Bounds on the pair-binding energy of a 10-site piece of the triangular lattice in the attractive Hubbard model

The sites, with one orbital each, lie on a triangular grid:

 1   2
   3   4   5
 6       7   8
   9  10

The 14 nearest-neighbour bonds are 1–2–3–4–5, 7–8, 9–10, 1–3, 2–4, 3–6, 4–7, 5–7, 5–8, 6–9 and 7–10. The Hamiltonian is H = −t Σ hᵢⱼ + U Σ nᵢ↑nᵢ↓, where hᵢⱼ = Σσ (c†ᵢσ cⱼσ + h.c.) hops along a bond. Here t = −1 and U = −2, so energies are in units of |t|.

E(N) is the lowest energy of this finite lattice model with N electrons and any spin. We bound Δ = E(8) + E(6) − 2E(7).

Bounds are rounded outwards (lower ones down, upper ones up). Differences and percentages come from the printed numbers.

The one-electron levels are −2.230, −1.611, −1.481, −1, −0.737, 0, 0.311, 1.449, 2.170 and 3.129, so seven free electrons leave an open shell, with one in the orbital at −1. Site by site, the frontier orbital is (0.50, −0.50, 0, 0, 0.50, 0, 0, −0.50, 0, 0) at −1.

energy | N = 6 | N = 7 | N = 8 | second difference
free electrons | −10.644 | −11.644 | −12.644 | 0.000
least interaction energy | −6 | −6 | −8 | −2
best determinant found (upper bounds) | −12.828 | −14.294 | −16.265 | −0.505
Lanczos vector (upper bounds) | −13.316 | −14.726 | −16.772 | −0.636

The Lanczos vectors have spins 0, 1/2 and 0. To prove Δ < 0, a lower bound on E(7) must exceed the mean of its neighbours' upper bounds, −15.044. For each N we minimize ⟨H⟩ over moments for which ⟨A†B⟩ is a positive semidefinite matrix and ⟨A†(Σnᵢ − N)⟩ = 0, averaging over the symmetry (1↔8, 2↔5, 3↔7, 6↔10), and verify the dual solution in interval arithmetic. For N = 7 every multiplet has a member with total Sᶻ = ½, so that is fixed too. Rung 0 draws A and B from 1, cᵢσ, nᵢ, nᵢ↑nᵢ↓, cᵢ↑cᵢ↓ and the spins Sᵢ, and each later rung adds a family, all together with adjoints, spin-rotated images and i ↔ j.

rung | added | most moments | seconds | E(6) ≥ | E(7) ≥ | E(8) ≥ | Δ ≥ | Δ ≤
0 | – | 331 | 0.2 | −16.645 | −17.645 | −20.645 | −7.838 | 5.202
1 | nᵢ↓cᵢ↑ on the 10 sites | 473 | 0.3 | −13.777 | −15.433 | −17.388 | −1.713 | 0.778
2 | c†ⱼ↓cᵢ↑cᵢ↓ on the 14 bonds | 1244 | 1.7 | −13.700 | −15.309 | −17.297 | −1.545 | 0.530
3 | nᵢcⱼ↑ on the 14 bonds | 2487 | 8.8 | −13.449 | −14.986 | −16.990 | −0.987 | −0.116
4 | c†ᵢσ cⱼσ′ and cᵢσ cⱼσ′ on the 14 bonds | 3540 | 20 | −13.446 | −14.981 | −16.984 | −0.978 | −0.126

Rung 3 is the first to prove Δ < 0, so no chemical potential makes N = 7 the ground state. Moving one electron between two separate copies that hold 7 each lowers their total energy by 0.126 to 0.978. The last brackets on the three energies are 0.130, 0.255 and 0.212 wide, which makes that on Δ 0.852 wide, or 134% of the trial states' |Δ|.

Rung 3 gives these bounds when it is told less about the sector. With only the mean number fixed, it admits an equal mixture of 6 and 8 electrons, so no list of operators could prove Δ < 0.

rung 3 with | E(6) ≥ | E(7) ≥ | E(8) ≥ | Δ ≥ | Δ ≤
no condition on Sᶻ | −13.449 | −15.266 | −16.990 | −0.987 | 0.444
only ⟨Σnᵢ⟩ = N | −13.449 | −15.266 | −16.990 | −0.987 | 0.444

These are some of the last rung's uncertified moments, with the symmetry-averaged trial states' in brackets.

moment | N = 6 | N = 7 | N = 8
⟨n₁⟩ | 0.221 (0.197) | 0.392 (0.423) | 0.603 (0.659)
⟨n₂⟩ | 0.573 (0.573) | 0.824 (0.913) | 1.064 (1.141)
⟨n₃⟩ | 0.991 (1.041) | 1.019 (1.063) | 1.069 (1.094)
⟨n₄⟩ | 0.858 (0.875) | 0.817 (0.807) | 0.791 (0.744)
⟨n₆⟩ | 0.580 (0.579) | 0.588 (0.545) | 0.587 (0.539)
⟨n₉⟩ | 0.413 (0.347) | 0.539 (0.304) | 0.562 (0.391)
Σ⟨nᵢ↑nᵢ↓⟩ | 1.747 (1.668) | 2.030 (1.863) | 2.551 (2.462)

Around other electron numbers, rung 3 gives:

N | E(N) ≥ | E(N) ≤ | Δ ≥ | trial Δ | Δ ≤
3 | −6.903 | −6.777 | – | – | –
4 | −9.355 | −9.207 | 0.335 | 0.686 | 0.982
5 | −11.176 | −10.951 | −0.902 | −0.621 | −0.171
6 | −13.449 | −13.316 | 0.470 | 0.955 | 1.221
7 | −14.986 | −14.726 | −0.987 | −0.636 | −0.116
8 | −16.990 | −16.772 | 0.229 | 0.710 | 1.146
9 | −18.329 | −18.108 | −0.955 | −0.605 | −0.163
10 | −20.181 | −20.049 | 0.799 | 1.216 | 1.480
11 | −20.970 | −20.774 | – | – | –